Moment hierarchy for the spin-1/2 Heisenberg model on a six-coordinated tetragonal net, J = (0.3, 1, 0.6)

Spins 1/2 sit on an infinite six-coordinated tetragonal net. Its 3D cell has eight sites (A1 to A8), and A5(0,0,2) is A5 shifted by (0,0,2) cells. Each cell's 24 bonds form three symmetry classes:
class 1, J₁ = 0.3: A1–A5(0,0,2), A1–A8, A2–A3, A2–A7, A3–A6, A4–A5, A4–A8, A6–A7(0,0,−2) (making chains)
class 2, J₂ = 1: A1–A4, A1–A4(0,0,2), A2–A6, A2–A6(0,0,2), A3–A7, A3–A7(0,0,−2), A5–A8, A5–A8(0,0,−2) (making chains)
class 3, J₃ = 0.6: A1–A2, A1–A2(0,0,1), A3–A5(−1,0,0), A3–A5(−1,0,1), A4–A6(1,−1,0), A4–A6(1,−1,1), A7–A8(0,1,0), A7–A8(0,1,1) (making chains)
H = Σ J Sᵢ·Sⱼ counts each bond once, with ħ = 1. Bound the ground-state energy per site, e.

Bounds and proved ranges are rounded outwards (lower ends down, upper ends up). Gaps and percentages come from the printed numbers.

Let c₁, c₂, c₃ be the means of ⟨S·S⟩ over each class. Then e = 0.3 c₁ + c₂ + 0.6 c₃. Squares give a first bound. Their four-spin terms cancel by S×S = iS, and an unbonded pair is given its extreme S·S.
Let S be A1's spin, and L₁ the sum over A5(0,0,2), A8, L₂ the sum over A4, A4(0,0,2) and L₃ the sum over A2, A2(0,0,1). For U = −2.5 S − 0.1 L₁ − 0.5 L₂ − 0.3 L₃ + iS×(0.2 L₁ + L₂ + 0.5 L₃) and V = 1.2 + S·(0.2 L₁ + L₂ + 0.5 L₃),
  0 ≤ U†·U + V² = 6.1275 + 1.9 S·L₁ + 7.9 S·L₂ + 4.65 S·L₃ + 0.04 L₁² + 0.4 L₁·L₂ + 0.21 L₁·L₃ + L₂² + 1.05 L₂·L₃ + 0.2775 L₃².
On average S·L₁ = 2c₁, S·L₂ = 2c₂, S·L₃ = 2c₃, L₁² = 1.5 + 2c₂, L₁·L₂ ≤ 0.5 + 2c₁, L₁·L₃ ≤ 1, L₂² ≤ 2, L₂·L₃ ≤ 1 and L₃² ≤ 2, so 4.6 c₁ + 15.88 c₂ + 9.3 c₃ ≥ −10.2025.
Multiplying by 0.06297 gives e ≥ −0.64246 + R, with the remainder R = 0.01034 c₁ + 0.00004 c₂ + 0.01438 c₃ (rounded away from zero). Since c₁ ≥ −3/4, c₂ ≥ −3/4 and c₃ ≥ −3/4, R ≥ −0.01857. So e ≥ −0.6611.

Any state bounds e from above. These repeat a unit along the given cell vectors, perhaps with commuting or disjoint gates on top, so that interval arithmetic can evaluate them on the infinite lattice.
optimized unit | repeated by | e ≤
eight unentangled spins | (1,0,0) (0,1,0) (0,0,1) | −0.4 + 10⁻⁶
eight spins with 24 commuting gates exp(−iθSᶻSᶻ), one a bond, in local axes | (1,0,0) (0,1,0) (0,0,1) | −0.5235
two 12-site clusters | (1,0,0) (0,1,0) (0,0,3) | −0.4966
two 12-site clusters joined by five 4-site and two 2-site gates | (1,0,0) (0,1,1) (0,0,3) | −0.5263

The matrix ⟨P†Q⟩ over any list of operators is positive semidefinite in every state. A ground state averaged over symmetries keeps its energy, so entries can be equated under translations and 16 point operations, and many vanish or coincide by spin symmetries and time reversal. Optimizing over the remaining entries, or moments, is a semidefinite program, whose dual certificate is verified in interval arithmetic. The list is centred on A1, with 1 included, and reach is the sum of an operator's sites' distances from the centre, in bonds. For example, with A1, A8, A4 as sites 0 to 2, the matrix's real part, summed over components, includes
P \ Q | S₀ | S₁ | S₂ | iS₀×S₁ | iS₀×S₂
S₀ | 3/4 | c₁ | c₂ | −c₁ | −c₂
S₁ | c₁ | 3/4 | c₁ | c₁ | 0
S₂ | c₂ | c₁ | 3/4 | 0 | c₂
iS₀×S₁ | −c₁ | c₁ | 0 | 3/8 − (1/2)c₁ | (1/2)c₁
iS₀×S₂ | −c₂ | 0 | c₂ | (1/2)c₁ | 3/8 − (1/2)c₂

rung | operators added (how many) | moments | e ≥ | relative gap to −0.5263 | uncertified c₁, c₂, c₃ | seconds
1 | Sᵢ to reach 1 (7) | 10 | −1.2085 | 130% | −0.06, −0.74, −0.75 | <0.1
2 | Sᵢ to reach 2 (29) | 71 | −1.2074 | 129% | −0.05, −0.74, −0.75 | <0.1
3 | Sᵢ·Sⱼ on bonds to reach 2 (9) | 78 | −0.8131 | 54% | −0.04, −0.53, −0.46 | <0.1
4 | Sᵢ×Sⱼ on bonds to reach 3 (33) | 385 | −0.5958 | 13% | −0.03, −0.41, −0.29 | 0.1
5 | rank-2 SᵢSⱼ on bonds to reach 2 (9) | 385 | −0.5958 | 13% | −0.03, −0.41, −0.29 | 0.1
6 | products of spins two steps apart to reach 2 (102) | 1249 | −0.5789 | 10% | −0.03, −0.41, −0.27 | 1
7 | three-spin products to reach 2 (60) | 1249 | −0.5767 | 9.6% | −0.03, −0.41, −0.27 | 1
8 | Sᵢ to reach 3 (93); Sᵢ·Sⱼ on bonds to reach 4 (41); Sᵢ×Sⱼ on bonds to reach 4 (41); rank-2 SᵢSⱼ on bonds to reach 4 (41); three-spin products to reach 3 (164) | 4411 | −0.5680 | 7.9% | −0.03, −0.40, −0.27 | 33
Rank 2 is the symmetric traceless part of the tensor product, and pairs two steps apart get all three products. Three-spin products live on connected triples, as Sᵢ(Sⱼ·Sₖ) and Sᵢ·(Sⱼ×Sₖ). The levels of a two-arm star require 2c₂ ≥ −1, but rungs 1, 2 and 3 have −1.48, −1.48 and −1.06. Rung 4 has −0.82.

Starting from rung 7's −0.5767, each group of operators is either dropped or extended by one shell, and the extensions' gains were used to choose rung 8:
operators | e ≥ if dropped | next reach (how many) | moments | e ≥ if extended
Sᵢ | −0.5920 | 3 (93) | 2324 | −0.5712
Sᵢ·Sⱼ on bonds | −0.5767 | 3 (33) | 1592 | −0.5764
Sᵢ×Sⱼ on bonds | −0.5919 | 4 (41) | 1575 | −0.5767
rank-2 SᵢSⱼ on bonds | −0.5767 | 3 (33) | 1592 | −0.5767
products of spins two steps apart | −0.5898 | 3 (150) | 1902 | −0.5763
three-spin products | −0.5789 | 3 (164) | 1858 | −0.5701
Of the extensions that were run, that of three-spin products gains most, 0.0066 or 13% of that rung's gap. Adding Sᵢ·Sⱼ on bonds gained 0.3943 at first, but none of that is lost by dropping them now.

Rung 8 raises the −0.6611 worked out above to −0.5680, with a separate certificate that isn't printed. So −0.5680 ≤ e ≤ −0.5263, which is 0.1263 to 0.1680 below the unentangled state's −0.4. Minimizing and maximizing a mean under rung 7 and e ≤ −0.5263 bounds it too.
symmetry-averaged mean | rung 8, uncertified | best trial state | proved range
c₁ | −0.026 | 0.000 | −0.136 to 0.061
c₂ | −0.398 | −0.386 | −0.468 to −0.267
c₃ | −0.270 | −0.235 | −0.406 to −0.092
S·S on A1–A1(0,0,1) (2 steps) | 0.175 | not run | ≥ −0.134
S·S on A1–A5 (2 steps) | 0.048 | not run | −0.196 to 0.210
S·S on A1–A5(0,0,1) (3 steps) | 0.011 | not run | −0.201 to 0.208
S·S on A1–A4(0,0,1) (3 steps) | −0.176 | not run | not run
S·S on A1–A2(1,0,0) (4 steps) | 0.185 | not run | not run

At other values of J₁, rung 7 and a state with commuting gates, its repeating unit and angles chosen afresh for each row, give these bounds, beside the rung's uncertified means:
J₁ | e ≥ | e ≤ | relative gap | c₁ | c₂ | c₃ | S·S on A1–A1(0,0,1)
−0.3 | −0.5762 | −0.5234 | 10% | 0.02 | −0.41 | −0.27 | 0.18
−0.1 | −0.5727 | −0.5225 | 9.6% | 0.01 | −0.41 | −0.27 | 0.18
0.1 | −0.5728 | −0.5225 | 9.6% | −0.01 | −0.41 | −0.27 | 0.18
0.5 | −0.5844 | −0.5258 | 11% | −0.05 | −0.40 | −0.27 | 0.18
0.7 | −0.5963 | −0.5295 | 13% | −0.07 | −0.38 | −0.28 | 0.18
1.1 | −0.6352 | −0.5437 | 17% | −0.13 | −0.33 | −0.28 | 0.17